OHe⁹⁺ at a bond length of 0.4, lowest π state: a moment bootstrap for the energy, and which identities to add

An electron moves around two fixed nuclei on the z axis: A, of charge 8, at z = −0.2, and B, of charge 2, at z = 0.2. Its distances are a from A and b from B. E is the lowest level with angular momentum 1 about the z axis. In atomic units, without the constant Coulomb energy between A and B,
  H = −∇²/2 + V, with V = −8/a − 2/b.
A large variational calculation gives E ≈ −11.36079 (computed), and the continuum for this symmetry starts at 0. The task is to prove a lower bound without a basis set.

The configurations are |a − b| ≤ 0.4 ≤ a + b. Let c = (a² + b² − 0.16)/(2ab), the cosine of the angle between the directions to A and B. The lowest state is unique and has no nodes beyond those that its symmetry forces, so it is χ times a function of a and b, where χ = x + iy. As ∇²χ = 0, ∇²(χf) = χΔf, where Δf = ∇²f + 2∇χ·∇f/χ. Then
  |∇a|² = 1, |∇b|² = 1, ∇a·∇b = c, Δa = 4/a, Δb = 4/b.

Let ψ be the lowest state, ⟨X⟩ the mean of X with weight |ψ|², and g = ∇ ln(ψ/χ). For any function f, ⟨f(H − E)⟩ = 0, which after integrating by parts reads
  ⟨f|g|²/2 + f(V − E) − Δf/4⟩ = 0.
For any vector field Y, integrating by parts gives
  ⟨Y·g + div Y/2⟩ = 0,
where div includes the weight |χ|², so that div(h∇v) = ∇h·∇v + hΔv. Here Y and ∇f must stay bounded near the charges, have no jumps, and grow at most like a power, so that no boundary term is left. The bootstrap keeps a few of these identities, forgets that they come from a wave function, and allows any probability distribution of the configuration and of g that satisfies them. The bound is the lowest energy of any allowed distribution. An identity that this distribution already satisfies can't improve it alone. One that it violates may not either, if other distributions tie with it. To prove a bound, add the identities with multipliers, so that f and Y become sums. Completing the square in g gives
  ⟨f(V − E) − Δf/4 + div Y/2 − |Y|²/(2f)⟩ ≤ 0, provided that f ≥ 0.
So if the function in these brackets is nowhere negative with E₀ in place of E, then (E − E₀)⟨f⟩ ≥ 0, and E ≥ E₀. “Proved” means that this was verified rigorously for all configurations by Bernstein subdivision. Proved bounds are rounded down, and the gaps and their percentages come from the bounds and E as printed. Limits are for ε → 0⁺, and a vanishing probability can still add to a mean that is large there. The distributions are rounded, so they meet even the kept identities only to within about 3% of their terms.

Each round scans a list of 30 simple identities for single additions, taking each f with its matching Y. It also looks for groups, by adding all the identities up to some degree and, if they gain, dropping the least useful in turn. It sets aside additions that gain too little, are numerically doubtful, or would bring more than 6 new identities or 17 in all. Of the rest it keeps the one with the largest estimate of ln(old gap/new gap)/(n + 1), even if another has a better bound. Here n is the number of identities added, and the gap is to the computed E. Any other additions shown are picked afterwards, and only if their bounds are worse and don't nearly tie. The tests on the distributions also come afterwards, and play no part in the choice.

Start with (1), (2) and (3):
  (1) f = 1: ⟨|g|²⟩/2 − 8⟨1/a⟩ − 2⟨1/b⟩ − E = 0.
  (2) Y = ∇a: ⟨∇a·g⟩ + 2⟨1/a⟩ = 0.
  (3) Y = ∇b: ⟨∇b·g⟩ + 2⟨1/b⟩ = 0.
With f = 1 and Y = 4∇a + ∇b, E ≥ −12.5 is proved, which leaves a gap of 1.1 to the computed E.
The allowed distribution with the lowest energy is about this one (computed), which no wave function has:
  probability 1 at a = 1, b = 1.4 (on the axis, on the side of A), with g = −4∇a − ∇b
  probability 1.8ε at a = 0.4 + ε, b = ε (at B), with g = −4∇a − ∇b
  probability 1.5ε at a = ε, b = 0.4 + ε (at A), with g = −4∇a − ∇b

Round 1. Some of the candidate identities, tested on this distribution with E = −12.5:
  (4) f = a³: ⟨a³|g|²⟩/2 − 9⟨a⟩/2 − 2⟨a³/b⟩ − 8⟨a²⟩ − E⟨a³⟩ = 0.
    Here the left side is 12.5 − 4.5 − 1.7 − 8.0 + 12.5 ≈ 10.8.
  (5) Y = a³∇a: ⟨a³∇a·g⟩ + 7⟨a²⟩/2 = 0.
    Here the left side is −5.00 + 3.50 ≈ −1.50.
  (6) Y = a³∇b: ⟨a³∇b·g⟩ + 2⟨a³/b⟩ + 3⟨a²c⟩/2 = 0.
    Here the left side is −5.00 + 1.66 + 1.50 ≈ −1.84.
  (7) f = b: ⟨b|g|²⟩/2 − ⟨1/b⟩ − 2 − 8⟨b/a⟩ − E⟨b⟩ = 0.
    Here the left side is 17.5 − 2.5 − 2.0 − 16.0 + 17.5 ≈ 14.5.
  (8) Y = b∇a: ⟨b∇a·g⟩ + 2⟨b/a⟩ + ⟨c⟩/2 = 0.
    Here the left side is −7.00 + 4.00 + 0.50 ≈ −2.50.
  (9) Y = a∇a: ⟨a∇a·g⟩ + 5/2 = 0.
    Here the left side is −5.00 + 2.50 ≈ −2.50.
  (10) Y = b∇b: ⟨b∇b·g⟩ + 5/2 = 0.
    Here the left side is −7.00 + 2.50 ≈ −4.50.
  (11) f = a²: ⟨a²|g|²⟩/2 − 5/2 − 2⟨a²/b⟩ − 8⟨a⟩ − E⟨a²⟩ = 0.
    Here the left side is 12.5 − 2.5 − 2.0 − 8.0 + 12.5 ≈ 12.5.
  (12) Y = a²∇a: ⟨a²∇a·g⟩ + 3⟨a⟩ = 0.
    Here the left side is −5.00 + 3.00 ≈ −2.00.
  (13) Y = a²∇b: ⟨a²∇b·g⟩ + 2⟨a²/b⟩ + ⟨ac⟩ = 0.
    Here the left side is −5.00 + 2.00 + 1.00 ≈ −2.00.
Adding identities to those kept so far would give (computed):
  (4), (5) and (6): no gain (meaning under about 1% of what is left to gain)
  (7), (8) and (9): E ≥ −11.54
  (7), (8) and (10): no gain
  (11), (12) and (13): no gain
Keep (7), (8) and (9). Leaving one of them out would give, for example (computed):
  (7) and (8) alone: no gain
  (7) and (9) alone: no gain
With f = 1 + 1.69b and Y = (3.104 − 1.01a + 9b)∇a + 2.18∇b, E ≥ −11.543 is proved, which leaves a gap of 0.18.
The allowed distribution with the lowest energy is about this one (computed), which no wave function has:
  probability 0.36 at a = 0.62, b = 1.02 (on the axis, on the side of A), with g = −4.28∇a − 0.8∇b
  probability 0.32 at a = 0.58, b = 0.32 (on the side of B), with g = −3.5∇a − 1.41∇b
  probability 0.32 at a = 0.37, b = 0.45 (on the side of A), with g = −3.85∇a − 1.24∇b
  probability 0.36ε at a = ε, b = 0.4 + ε (at A), with g = −4∇a − 1.3∇b

Round 2. Some of the candidate identities, tested on this distribution with E = −11.543:
  (14) f = a: ⟨a|g|²⟩/2 − ⟨1/a⟩ − 8 − 2⟨a/b⟩ − E⟨a⟩ = 0.
    Here the left side is 6.16 − 2.36 − 8.00 − 2.12 + 6.09 ≈ −0.23.
  (10) as above.
    Here the left side is −2.76 + 2.50 ≈ −0.26.
  (4) as above.
    Here the left side is 1.96 − 2.37 − 0.63 − 2.32 + 1.90 ≈ −1.46.
  (5) as above.
    Here the left side is −0.79 + 1.01 ≈ 0.22.
  (6) as above.
    Here the left side is −0.742 + 0.630 + 0.364 ≈ 0.252.
  (15) f = b²: ⟨b²|g|²⟩/2 − 5/2 − 8⟨b²/a⟩ − 2⟨b⟩ − E⟨b²⟩ = 0.
    Here the left side is 5.88 − 2.50 − 7.15 − 1.23 + 5.45 ≈ 0.45.
  (16) Y = b²∇a: ⟨b²∇a·g⟩ + 2⟨b²/a⟩ + ⟨bc⟩ = 0.
    Here the left side is −2.34 + 1.79 + 0.52 ≈ −0.03.
  (17) Y = b²∇b: ⟨b²∇b·g⟩ + 3⟨b⟩ = 0.
    Here the left side is −2.25 + 1.84 ≈ −0.41.
  (18) Y = a∇b: ⟨a∇b·g⟩ + 2⟨a/b⟩ + ⟨c⟩/2 = 0.
    Here the left side is −2.28 + 2.12 + 0.39 ≈ 0.23.
Adding identities to those kept so far would give (computed):
  (10) and (14): E ≥ −11.471
  (4), (5) and (6): no gain
  (15), (16) and (17): E ≥ −11.479
  (14) and (18): E ≥ −11.481
Keep (10) and (14). Leaving one of them out would give, for example (computed):
  (14) alone: E ≥ −11.490
  (10) alone: E ≥ −11.501
With f = 1 − 0.4a + 0.63b and Y = (3.4 − 2.2a + 3.6b)∇a + (1.31 − 0.3b)∇b, E ≥ −11.475 is proved, which leaves a gap of 0.11.
The allowed distribution with the lowest energy is about this one (computed), which no wave function has:
  probability 0.79 at a = 0.41, b = 0.59 (on the side of A), with g = −3.83∇a − 0.94∇b
  probability 0.21 at a = 0.64, b = 0.36 (on the side of B), with g = −3.39∇a − 1.24∇b
  probability 0.091ε at a = 1/ε, b = 1/ε + 0.4 (far away, on the axis, on the side of A), with g = −6.09∇a + 1.3∇b

Round 3. Some of the candidate identities, tested on this distribution with E = −11.475:
  (11) as above.
    Here the left side tends to +∞.
  (12) as above.
    Here the left side tends to −∞.
  (13) as above.
    Here the left side tends to −∞.
  (19) f = ab: ⟨ab|g|²⟩/2 − ⟨a/b⟩ − ⟨b/a⟩ − 2⟨a⟩ − 8⟨b⟩ − ⟨c⟩/2 − E⟨ab⟩ = 0.
    Here the left side tends to +∞.
  (20) Y = ab∇a: ⟨ab∇a·g⟩ + 5⟨b⟩/2 + ⟨ac⟩/2 = 0.
    Here the left side tends to −∞.
  (21) Y = ab∇b: ⟨ab∇b·g⟩ + 5⟨a⟩/2 + ⟨bc⟩/2 = 0.
    Here the left side tends to −∞.
  (18) as above.
    Here the left side is −2.20 + 1.84 + 0.38 ≈ 0.02.
  (15) as above.
    Here the left side tends to +∞.
  (16) as above.
    Here the left side tends to −∞.
  (17) as above.
    Here the left side tends to −∞.
Adding identities to those kept so far would give (computed):
  (11), (12) and (13): E ≥ −11.409
  (19), (20) and (21): E ≥ −11.411
  (18): E ≥ −11.470
  (15), (16) and (17): E ≥ −11.403
Keep (15), (16) and (17). With f = 1 − 0.5a + 0.397b + 0.06b² and Y = (3.3401 − 2.46a + 2.7b + 0.05b²)∇a + (1.057 − 0.24b + 0.02b²)∇b, E ≥ −11.405 is proved, which leaves a gap of 0.044.
The allowed distribution with the lowest energy is about this one (computed), which no wave function has:
  probability 0.462 at a = 0.73, b = 0.91 (on the side of A), with g = −3.87∇a − 0.82∇b
  probability 0.34 at a = 0.42, b = 0.46 (on the side of A), with g = −3.61∇a − 0.97∇b
  probability 0.17 at a = 0.5, b = 0.32 (on the side of B), with g = −3.37∇a − 1.11∇b
  probability 0.028 at a = 0.07, b = 0.47 (on the axis, on the side of A), with g = −3.82∇a − 0.81∇b

Round 4. Some of the candidate identities, tested on this distribution with E = −11.405:
  (13) as above.
    Here the left side is −1.38 + 1.07 + 0.44 ≈ 0.13.
  (20) as above.
    Here the left side is −1.80 + 1.61 + 0.22 ≈ 0.03.
  (18) as above.
    Here the left side is −2.17 + 1.90 + 0.37 ≈ 0.10.
Adding identities to those kept so far would give (computed):
  (13): E ≥ −11.394
  (20): E ≥ −11.396
  (18): E ≥ −11.391
Keep (18). With f = 1 − 0.4a + 0.387b + 0.03b² and Y = (3.3796 − 2.06a + 2.75b − 0.2b²)∇a + (1.041 + 0.15a − 0.39b + 0.1b²)∇b, E ≥ −11.392 is proved, which leaves a gap of 0.031.
The allowed distribution with the lowest energy is about this one (computed), which no wave function has:
  probability 0.416 at a = 0.3, b = 0.47 (on the side of A), with g = −3.75∇a − 0.87∇b
  probability 0.36 at a = 0.69, b = 0.92 (on the side of A), with g = −3.91∇a − 0.79∇b
  probability 0.13 at a = 0.57, b = 0.3 (on the side of B), with g = −3.38∇a − 1.14∇b
  probability 0.094 at a = 1.14, b = 0.85 (on the side of B), with g = −3.6∇a − 1.1∇b

Round 5. Some of the candidate identities, tested on this distribution with E = −11.392:
  (19) as above.
    Here the left side is 4.20 − 0.91 − 1.27 − 1.11 − 5.16 − 0.37 + 4.56 ≈ −0.06.
  (20) as above.
    Here the left side is −1.82 + 1.61 + 0.23 ≈ 0.02.
  (11) as above.
    Here the left side is 3.91 − 2.50 − 1.10 − 4.44 + 4.25 ≈ 0.12.
  (12) as above.
    Here the left side is −1.70 + 1.66 ≈ −0.04.
  (13) as above.
    Here the left side is −1.57 + 1.10 + 0.45 ≈ −0.02.
  (21) as above.
    Here the left side is −1.66 + 1.39 + 0.26 ≈ −0.01.
Adding identities to those kept so far would give (computed):
  (11), (12) and (13): E ≥ −11.3840
  (19), (20) and (21): E ≥ −11.3814
  (20): E ≥ −11.3894
Keep (19), (20) and (21). Leaving one of them out would give, for example (computed):
  (19) and (20) alone: E ≥ −11.3862
  (19) and (21) alone: E ≥ −11.3851
With f = 1 − 0.2a + 0.199b + 0.2ab − 0.17b² and Y = (3.578 − 1.62a + 1.91b + 1.4ab − 0.99b²)∇a + (0.8274 + 0.7a − 0.47b − 0.6ab + 0.07b²)∇b, E ≥ −11.383 is proved, which leaves a gap of 0.022.
The allowed distribution with the lowest energy is about this one (computed), which no wave function has:
  probability 0.393 at a = 0.32, b = 0.46 (on the side of A), with g = −3.85∇a − 0.75∇b
  probability 0.36 at a = 0.8, b = 0.93 (on the side of A), with g = −4.13∇a − 0.55∇b
  probability 0.11 at a = 0.53, b = 0.3 (on the side of B), with g = −3.53∇a − ∇b
  probability 0.059 at a = 0.27, b = 0.67 (on the axis, on the side of A), with g = −4.07∇a − 0.6∇b
  probability 0.05 at a = 1.07, b = 0.67 (on the axis, on the side of B), with g = −3.73∇a − 0.87∇b
  probability 0.028 at a = 0.52, b = 0.92 (on the axis, on the side of A), with g = −4.2∇a − 0.52∇b

Round 6. Some of the candidate identities, tested on this distribution with E = −11.383:
  (11) as above.
    Here the left side is 3.86 − 2.50 − 1.08 − 4.45 + 4.22 ≈ 0.05.
  (12) as above.
    Here the left side is −1.69 + 1.67 ≈ −0.02.
  (13) as above.
    Here the left side is −1.52 + 1.08 + 0.45 ≈ 0.01.
Adding identities to those kept so far would give (computed):
  (11) and (12): E ≥ −11.3775
  (13): no gain
Keep (11) and (12). Leaving one of them out would give, for example (computed):
  (11) alone: E ≥ −11.3794
  (12) alone: E ≥ −11.3786
With f = 1 − 0.06a + 0.08b − 0.15a² + 0.34ab − 0.16b² and Y = (3.7758 − 1.01a + 1.2b − 0.9a² + 2ab − 0.97b²)∇a + (0.6702 + 1.04a − 0.61b − 0.4ab + 0.13b²)∇b, E ≥ −11.3781 is proved, which leaves a gap of 0.017.

With 17 identities, the gap is 1.5% of the first one, and 0.15% of the binding energy.